The vertical singlet–triplet gap of p-quinone methide, by partitioning

p-Quinone methide, C₇H₆O, is the planar ring C(O)–CH–CH–C(CH₂)–CH–CH, numbered 1 to 6 in that order, with O7 on C1 and C8 on C4. The ring atoms lie on a circle in the yz plane, with z pointing from its centre to C1 and numbers increasing from +z towards +y, and outside bonds are radial (120° angles within substituents). Its bonds, and their symmetric copies, are C1–C2 = 1.48, C2–C3 = 1.36, C3–C4 = 1.46, C1–O7 = 1.23, C4–C8 = 1.36 and C–H = 1.09 Å. Ĥ is the Coulomb Hamiltonian of 8 π electrons (48 more are frozen) in 8 orbitals: π₁² π₂² π₃² π₄² of Hartree–Fock (RHF) in cc-pVDZ, and the 4 virtual π combinations closest to the STO-3G space. Its rounded integrals define a finite-basis problem, not the continuum one. Energies are in mEh, with totals counted from E(RHF) = −343.420 Eh. The Fock levels are π₁ −551 (29% on C1), π₂ −477 (29% on C4), π₃ −381, π₄ −328 (31% on C8), π₅ 109 (29% on C8), π₆ 250, π₇ 301 (30% on C1) and π₈ 452. Percentages are uncertified weights of orbitals on atoms and, below, of vectors in excitations i → a of the RHF determinant (only the largest are listed). The active orbitals are then relaxed to minimize the mean energy of the two states below (CASSCF), and keep their names.

Bound G = E(triplet) − E(singlet) between the lowest states of each spin in these orbitals (labels in C₂v), from growing sets of perturbatively selected configurations. Bounds are rounded outwards. Widths are taken from the printed bounds; other table entries, intermediate steps and diagnostics use unrounded values.

As an exception, the bounds on G come from the printed bounds on the two energies. The Ritz bound U is rounded up.

Each set starts from the heaviest configuration in its spin's lowest state, as found by an untimed diagonalization. The kept configurations give a Ritz bound U, with residual r. Replacing Ĥ's block among the others by anything smaller gives a lower bound, as a small Schur complement. Two choices are a flat floor q, and a scaled diagonal U + κ(D − U), with D each configuration's mean energy. The best q and κ are found from that whole block, and proved by Cholesky factorizations. For small r, the scaled bound is usually about U − e₂/κ, where e₂ = Σr²/(D − U) is the second-order correction.

The singlet (924 ¹A₁ states) starts from RHF's occupations. Its largest second-order terms are 11.8 (π₄² → π₅²), 8.72 (π₃² → π₆²) and 7.49 (π₂ π₄ → π₅ π₇). With a residual norm of 281.74 and q = 97, the flat bound is 50.62 − √(46.38² + 281.74²) ≈ −235.0.
kept | ms | U | ‖r‖ | q | flat bound | e₂ | κ | scaled bound | state that limits κ
1 | 480 | 4.3 | 282 | 97 | −235.0 | 96.1 | 0.15 | −218.9 | 30% π₄² → π₅²
5 | 550 | −24.3 | 263 | 158 | −213.7 | 70.0 | 0.27 | −186.3 | 16% π₁ → π₅
20 | 510 | −60.9 | 214 | 165 | −208.6 | 39.8 | 0.34 | −166.1 | 14% π₁ → π₅
68 | 580 | −100.8 | 123 | 301 | −147.0 | 9.56 | 0.43 | −126.7 | 13% π₂ π₃ π₄ → π₅² π₆
180 | 890 | −108.1 | 88.4 | 325 | −132.7 | 4.33 | 0.52 | −117.8 | 4.9% π₂ π₃ π₄ → π₆ π₇²
417 | 1400 | −112.3 | 45.8 | 360 | −118.4 | 1.05 | 0.64 | −114.2 | 4.5% π₁ π₂ π₃ π₄² → π₅² π₆ π₈²
With 180 kept, the scaled bound is 4.2 under the uncertified −113.562, and the flat one 19. Plain U − e₂ is no bound: with 1 kept it gives −91.8, above that −113.562.

The triplet (1176 ³A₁ states) starts from π₄ → π₅. Left outside is a state that is 36% π₂ → π₅, too low for a useful κ. With a residual norm of 271.51 and q = 73, the flat bound is 99.09 − √(26.09² + 271.51²) ≈ −173.7.
kept | ms | U | ‖r‖ | q | flat bound | e₂ | κ | scaled bound | state that limits κ
1 | 660 | 125.2 | 272 | 73 | −173.7 | – | – | – | 36% π₂ → π₅
6 | 1000 | 78.5 | 259 | 137 | −160.5 | 79.9 | 0.15 | −129.0 | 53% π₂ → π₅
30 | 920 | 40.6 | 220 | 150 | −148.0 | 44.7 | 0.25 | −90.8 | 38% π₂ → π₅
81 | 830 | 17.0 | 173 | 171 | −122.4 | 25.4 | 0.36 | −54.9 | 52% π₂ → π₅
223 | 1500 | −5.3 | 114 | 212 | −82.4 | 8.66 | 0.49 | −26.0 | 3.1% π₁ π₂² π₄ → π₅ π₆² π₇
530 | 1900 | −13.8 | 64.8 | 259 | −38.0 | 2.36 | 0.60 | −18.3 | 4.9% π₁ π₂² π₄ → π₅ π₆² π₇
With 223 kept, the scaled bound is 9.3 under the uncertified −16.664, and the flat one 66. Plain U − e₂ is no bound: with 6 kept it gives −1.4, above that −16.664. Ignoring the signs outside the kept 223, as Gershgorin's discs do, would cut κ from 0.49 to −0.86.

Factorizations show that no other symmetry of either spin in this space falls below its bound. Row by row, with the better lower bound, G lies in [−178.0, 344.1], [−104.7, 264.8], [−29.9, 206.7], [45.9, 143.7], [82.1, 112.5] and [94.0, 100.4]. The last is [2.55, 2.74] eV, with a width of 6.6% of the uncertified |G| = 96.90 mEh. In this space the singlet is lower, as row 4 is the first to show.